Is there a complete gap above band 2 of a hexagonal lattice with space group P6̄c2?

An atom in the infinite continuum has H = −∇² + V with

V = 0.5 [sin x − sin y − sin(x − y)] − 0.4 [sin(2x − y) − sin(x − 2y) − sin(x + y)] sin z.

The coordinates are the phases bᵢ·r of the cell's reciprocal basis, so ∇² = ∂x² + ∂x∂y + ∂y² + 0.5∂z², with energies in units of ħ²b₁²/2m. Reciprocal vectors G = (h, j, l) have integer entries, and |G|² = h² + hj + j² + 0.5l². Bound Δ = min E₃(k) − max E₂(k), over the whole Brillouin zone of the primitive cell.

Bounds are rounded outwards (lower ones down, upper ones up), and squared distances are rounded up. Percentages and bounds on Δ come from the printed numbers, unless marked “before rounding” or “by slope”.

Term by term V ≥ −(0.5×3 + 0.4×3) = −2.7, and subdividing the cell proves V ≥ v = −1.3.

Symmetry and time reversal leave 1/24 of the zone, a polyhedron with corners Γ = (0, 0, 0), A = (0, 0, 1/2), M = (1/2, 0, 0), K = (1/3, 1/3, 0), L = (1/2, 0, 1/2) and H = (1/3, 1/3, 1/2), where |k|² ≤ 11/24. Plane waves up to a cutoff give upper bounds. On the rest H(k) ≥ d(G) = (|G| − |k|max)² − 1.3. If every d exceeds 0.8, subtracting Σ V|G⟩⟨G|V/(d − 0.8) over them (Schur) gives a lower matrix, whose levels below 0.8 are lower bounds at every k. Where a coarse search puts the edges, the two matrices give:

G² up to | waves | least d | E₂ at K | E₃ at Γ
2 | 23 | (√3 − 0.677)² − 1.3 ≈ −0.2 | ≤ 0.2794, no lower bound | ≤ 0.1713, no lower bound
4.5 | 73 | (√5 − 0.677)² − 1.3 ≈ 1.1 | [0.1086, 0.1892] | [0.0170, 0.1495]
7.5 | 157 | (√8 − 0.677)² − 1.3 ≈ 3.3 | [0.1726, 0.1778] | [0.1393, 0.1416]
11.5 | 273 | (√12 − 0.677)² − 1.3 ≈ 6.5 | [0.17499, 0.17548] | [0.140694, 0.140728]
16 | 443 | (√16.5 − 0.677)² − 1.3 ≈ 10.2 | [0.175146, 0.175169] | [0.1407089, 0.1407117]

With 443 waves, the symmetry points and corners show that Δ ≤ 0.1408 − 0.1751 = −0.0343:

k | levels for V = 0 | lower bands, roughly | E₂ | E₃
Γ | 0, 1/2 (×2) | −0.372 | [0.1113, 0.1114] | [0.1407, 0.1408]
A | 1/8 (×2), 9/8 (×14) | −0.248 | [−0.2480, −0.2479] | [0.7019, 0.7020]
M | 1/4 (×2), 3/4 (×6) | −0.316 | [0.1670, 0.1671] | [0.1960, 0.1961]
K | 1/3 (×3) | −0.308 | [0.1751, 0.1752] | [0.2040, 0.2041]
L | 3/8 (×4) | −0.192 | [−0.1920, −0.1919] | [0.3423, 0.3424]
H | 11/24 (×6) | −0.184 | [−0.1839, −0.1838] | [0.3448, 0.3450]

In between, use that H(k) − |k|² is affine in k. Cut the domain into eight cells and freeze the two lowest states of each centre. Their top Ritz value is at least E₂ and convex in k, so the corners prove E₂ ≤ 0.2340, as the worst cell keeps the better bound that the same test gave on a larger cell, from which it was cut:

corners (worst 6 cells) | top Ritz value there | bound kept from a larger cell
(1/6, 1/6, 0), (1/3, 1/12, 1/8), K, (1/6, 1/6, 1/4) | 0.1665, 0.0636, 0.2424, −0.0482 | 0.2340 on (1/6, 1/6, 0), M, K, (1/6, 1/6, 1/4)
Γ, M, L, (1/6, 1/6, 1/4) | 0.2062, 0.2292, −0.1426, −0.0484 | –
(1/4, 0, 0), M, (1/6, 1/6, 0), (1/6, 1/6, 1/4) | 0.1560, 0.2290, 0.1621, −0.0491 | –
(1/6, 1/6, 0), M, K, (1/3, 1/12, 1/8) | 0.1827, 0.2016, 0.2261, 0.0664 | –
(1/6, 1/6, 1/4), M, K, H | −0.0108, 0.2156, 0.2086, −0.1628 | –
(1/6, 1/6, 1/4), M, L, H | −0.0129, 0.1970, −0.1758, −0.1431 | –

For E₃, cut the domain afresh, and in each cell add to the lower matrix a large multiple of the projector on the centre's two lowest states. That has rank two, so the least eigenvalue μ is still at most E₃. For any point c, μ − |k − c|² is concave in k, so its least value at the corners bounds the whole cell. With rounded entries this gives E₃ ≥ 0.0829:

corners (worst 6 cells) | μ there | c | squared distance to c | least difference
Γ, A, L, (1/6, 1/6, 1/4) | 0.1267, 0.6834, 0.2563, 0.3378 | (0.16, 0, 0.16) | 0.0384, 0.0834, 0.1734, 0.0330 | 0.0829
Γ, M, L, (1/6, 1/6, 1/4) | 0.1271, 0.1781, 0.3001, 0.3431 | (0.2, 0, 0.01) | 0.0401, 0.0901, 0.2101, 0.0522 | 0.0870
Γ, (1/4, 0, 0), (1/6, 1/6, 0), (1/6, 1/6, 1/4) | 0.1293, 0.1545, 0.1614, 0.3394 | (0.05, 0.05, 0) | 0.0075, 0.0325, 0.0409, 0.0721 | 0.1205
(1/4, 0, 0), M, (1/6, 1/6, 0), (1/6, 1/6, 1/4) | 0.1545, 0.1783, 0.1614, 0.3431 | (0.3, 0.06, 0) | 0.0091, 0.0316, 0.0150, 0.0462 | 0.1454
(1/6, 1/6, 0), M, K, (1/6, 1/6, 1/4) | 0.1614, 0.1847, 0.1927, 0.3315 | (0.29, 0.15, 0) | 0.0135, 0.0351, 0.0435, 0.0447 | 0.1479
(1/6, 1/6, 1/4), M, K, H | 0.3062, 0.1826, 0.1906, 0.3345 | (0.42, 0.15, 0) | 0.0915, 0.0169, 0.0253, 0.1503 | 0.1653

Conversely, E₂ ≥ 0.175146 at K and E₃ ≤ 0.1407117 at Γ, so Δ ≤ −0.0344343. The slack is the distance to that, as a share of its size. Now bisect the worst cell repeatedly, each half keeping its parent's bound if that is better. Here the corner values and distances aren't rounded. For comparison, the last column uses only that √(E + 1.3) has slope at most 1 in k, with at least as many cells.

cells | max E₂ ≤ | min E₃ ≥ | Δ ≥ | slack | time | Δ ≥, by slope
3 + 3 | 0.2812 | 0.0726 | −0.2086 | 506% | 1.8 s | −1.7893
8 + 8 | 0.2340 | 0.0865 | −0.1475 | 328% | 6.5 s | −1.1596
40 + 40 | 0.1954 | 0.1344 | −0.0610 | 77% | 33 s | −0.6154
200 + 200 | 0.1802 | 0.1396 | −0.0406 | 18% | 160 s | −0.2895
800 + 800 | 0.17576 | 0.14070 | −0.03506 | 1.8% | 580 s | −0.1470

So −0.03506 ≤ Δ ≤ −0.0344343, and the bands overlap. Before rounding, the cutoff's uncertainty in the two levels behind the upper bound makes up 4.1% of this interval. Discarding the cells whose bounds rule them out puts the minimum within 0.049 of Γ, up to symmetry.

The same proof at other depths gives:

V scaled by | max E₂ | min E₃ | Δ
0.5 | [0.4538, 0.4575] | [0.3141, 0.3195] | [−0.1434, −0.1343]
1 | [0.175146, 0.17576] | [0.14070, 0.1407117] | [−0.03506, −0.0344343]
1.5 | [−0.2468, −0.2380] | [−0.2318, −0.2286] | [0.0062, 0.0182]
2 | [−0.7011, −0.6867] | [−0.6621, −0.6540] | [0.0246, 0.0471]

The gap opens between 1 and 1.5 times this depth.